Local energies for two electrons on two tetrahedra that share an edge

The bonds ⟨ij⟩ are 1–2, 1–3, 1–4, 2–3, 2–4, 3–4, 3–5, 3–6, 4–5, 4–6, 5–6. An up and a down electron hop with amplitude −t, and have energy U on the same site and V on bonded sites. Enclose the lowest eigenvalue E₀ for
  (a) t = 1; U = 6; V = 3
  (b) t = 3 on 1–2, 5–6 and 2 elsewhere; U = 3; V = −4
  (c) t = 1 on 1–2, 3–4, 5–6 and 2 elsewhere; U = 8; V = −1

Bounds are rounded outwards (lower ones down, upper ones up). Percentages come from the rounded numbers as printed.

(a) Let ψ depend on the particles' sites, in the order named. No off-diagonal element is positive, so by Perron–Frobenius some ground state is nonnegative and has every symmetry. Up to the site permutations (1 5 2 6), (1 2) and (3 4), and exchanging the electrons, the amplitudes (with their weights) are ψ₁ on [1,1] (4), ψ₂ on [1,2] (4), ψ₃ on [1,3] (16), ψ₄ on [1,5] (8), ψ₅ on [3,3] (2), ψ₆ on [3,4] (2). The weight w counts the configurations that share an amplitude. H is symmetric for the squared norm Σ wψ², and ⟨H⟩ = Σ wψ(Hψ)/Σ wψ². On the amplitudes, H acts as
  (Hψ)₁ = 6ψ₁ − 2ψ₂ − 4ψ₃
  (Hψ)₂ = −2ψ₁ + 3ψ₂ − 4ψ₃
  (Hψ)₃ = −ψ₁ − ψ₂ + ψ₃ − 2ψ₄ − ψ₅ − ψ₆
  (Hψ)₄ = −4ψ₃ − 2ψ₄
  (Hψ)₅ = −8ψ₃ + 6ψ₅ − 2ψ₆
  (Hψ)₆ = −8ψ₃ − 2ψ₅ + 3ψ₆
The row sums are 0, −3, −5, −6, −4, −7, so E₀ ≥ −7 (Gershgorin).

For any positive ψ, the lowest level is a weighted average of the entry-by-entry ratios Hψ/ψ, as the overlap of ψ with that nonnegative ground state shows. So the least ratio is a lower bound (Barta), while ⟨H⟩ is an upper bound. ψ = (2, 3, 4, 5, 4, 5) gives Hψ = (−10, −11, −20, −26, −18, −25), with ratios of about −5, −3.67, −5, −5.2, −4.5, −5. The least gives E₀ ≥ −26/5 = −5.2, and ⟨H⟩ = (−80 − 132 − 1280 − 1040 − 144 − 250)/(16 + 36 + 256 + 200 + 32 + 50) = −1463/295 ≤ −4.9593.

ψ = (6, 8, 12, 16, 12, 15) gives Hψ = (−28, −36, −61, −80, −54, −75), with ratios of about −4.67, −4.5, −5.08, −5, −4.5, −5. The least gives E₀ ≥ −61/12 ≥ −5.0834, and ⟨H⟩ = (−672 − 1152 − 11712 − 10240 − 1296 − 2250)/(144 + 256 + 2304 + 2048 + 288 + 450) ≤ −4.9766.

ψ = (10, 13, 21, 28, 20, 26) gives Hψ = (−50, −65, −104, −140, −100, −130), with ratios of about −5, −5, −4.95, −5, −5, −5. The least gives E₀ ≥ −5, and ⟨H⟩ = (−2000 − 3380 − 34944 − 31360 − 4000 − 6760)/(400 + 676 + 7056 + 6272 + 800 + 1352) ≤ −4.9797.

Hence −5 ≤ E₀ ≤ −4.9797, a gap of 0.41% of the trial energy's depth below the best unsymmetrized configuration (at 0). Numerically (uncertified) E₀ ≈ −4.9798, so the lower bound has over 99% of the slack.

(b) Now
  (Hψ)₁ = 3ψ₁ − 6ψ₂ − 8ψ₃
  (Hψ)₂ = −6ψ₁ − 4ψ₂ − 8ψ₃
  (Hψ)₃ = −2ψ₁ − 2ψ₂ − 9ψ₃ − 4ψ₄ − 2ψ₅ − 2ψ₆
  (Hψ)₄ = −8ψ₃ − 6ψ₄
  (Hψ)₅ = −16ψ₃ + 3ψ₅ − 4ψ₆
  (Hψ)₆ = −16ψ₃ − 4ψ₅ − 4ψ₆
The row sums are −11, −18, −21, −14, −17, −24, so E₀ ≥ −24.

ψ = (2, 3, 3, 2, 3, 4) gives Hψ = (−36, −48, −59, −36, −55, −76), with ratios of about −18, −16, −19.67, −18, −18.33, −19. The least gives E₀ ≥ −59/3 ≥ −19.6667, and ⟨H⟩ = (−288 − 576 − 2832 − 576 − 330 − 608)/(16 + 36 + 144 + 32 + 18 + 32) = −2605/139 ≤ −18.7410.

ψ = (9, 12, 15, 10, 15, 20) gives Hψ = (−165, −222, −287, −180, −275, −380), with ratios of about −18.33, −18.5, −19.13, −18, −18.33, −19. The least gives E₀ ≥ −287/15 ≥ −19.1334, and ⟨H⟩ = (−5940 − 10656 − 68880 − 14400 − 8250 − 15200)/(324 + 576 + 3600 + 800 + 450 + 800) ≤ −18.8283.

ψ = (31, 41, 53, 33, 52, 71) gives Hψ = (−577, −774, −999, −622, −976, −1340), with ratios of about −18.61, −18.88, −18.85, −18.85, −18.77, −18.87. The least gives E₀ ≥ −774/41 ≥ −18.8781, and ⟨H⟩ = (−71548 − 126936 − 847152 − 164208 − 101504 − 190280)/(3844 + 6724 + 44944 + 8712 + 5408 + 10082) ≤ −18.8376.

Hence −18.8781 ≤ E₀ ≤ −18.8376, a gap of 0.27% of the trial energy's depth below the best unsymmetrized configuration (at −4). Numerically E₀ ≈ −18.8378, so the lower bound has over 99% of the slack.

(c) Now
  (Hψ)₁ = 8ψ₁ − 2ψ₂ − 8ψ₃
  (Hψ)₂ = −2ψ₁ − ψ₂ − 8ψ₃
  (Hψ)₃ = −2ψ₁ − 2ψ₂ − 3ψ₃ − 4ψ₄ − 2ψ₅ − 2ψ₆
  (Hψ)₄ = −8ψ₃ − 2ψ₄
  (Hψ)₅ = −16ψ₃ + 8ψ₅ − 2ψ₆
  (Hψ)₆ = −16ψ₃ − 2ψ₅ − ψ₆
The row sums are −2, −11, −15, −10, −10, −19, so E₀ ≥ −19.

ψ = (2, 3, 4, 3, 4, 6) gives Hψ = (−22, −39, −54, −38, −44, −78), with ratios of about −11, −13, −13.5, −12.67, −11, −13. The least gives E₀ ≥ −27/2 = −13.5, and ⟨H⟩ = (−176 − 468 − 3456 − 912 − 352 − 936)/(16 + 36 + 256 + 72 + 32 + 72) = −1575/121 ≤ −13.0165.

ψ = (5, 8, 11, 8, 10, 16) gives Hψ = (−64, −106, −143, −104, −128, −212), with ratios −12.8, −13.25, −13, −13, −12.8, −13.25. The least gives E₀ ≥ −53/4 = −13.25, and ⟨H⟩ = (−1280 − 3392 − 25168 − 6656 − 2560 − 6784)/(100 + 256 + 1936 + 512 + 200 + 512) = −3820/293 ≤ −13.0375.

ψ = (25, 40, 54, 39, 49, 80) gives Hψ = (−312, −522, −706, −510, −632, −1042), with ratios of about −12.48, −13.05, −13.07, −13.08, −12.90, −13.025. The least gives E₀ ≥ −170/13 ≥ −13.0770, and ⟨H⟩ = (−31200 − 83520 − 609984 − 159120 − 61936 − 166720)/(2500 + 6400 + 46656 + 12168 + 4802 + 12800) ≤ −13.0379.

Hence −13.0770 ≤ E₀ ≤ −13.0379, a gap of 0.32% of the trial energy's depth below the best unsymmetrized configuration (at −1). Numerically E₀ ≈ −13.0385, so the lower bound has 98% of the slack.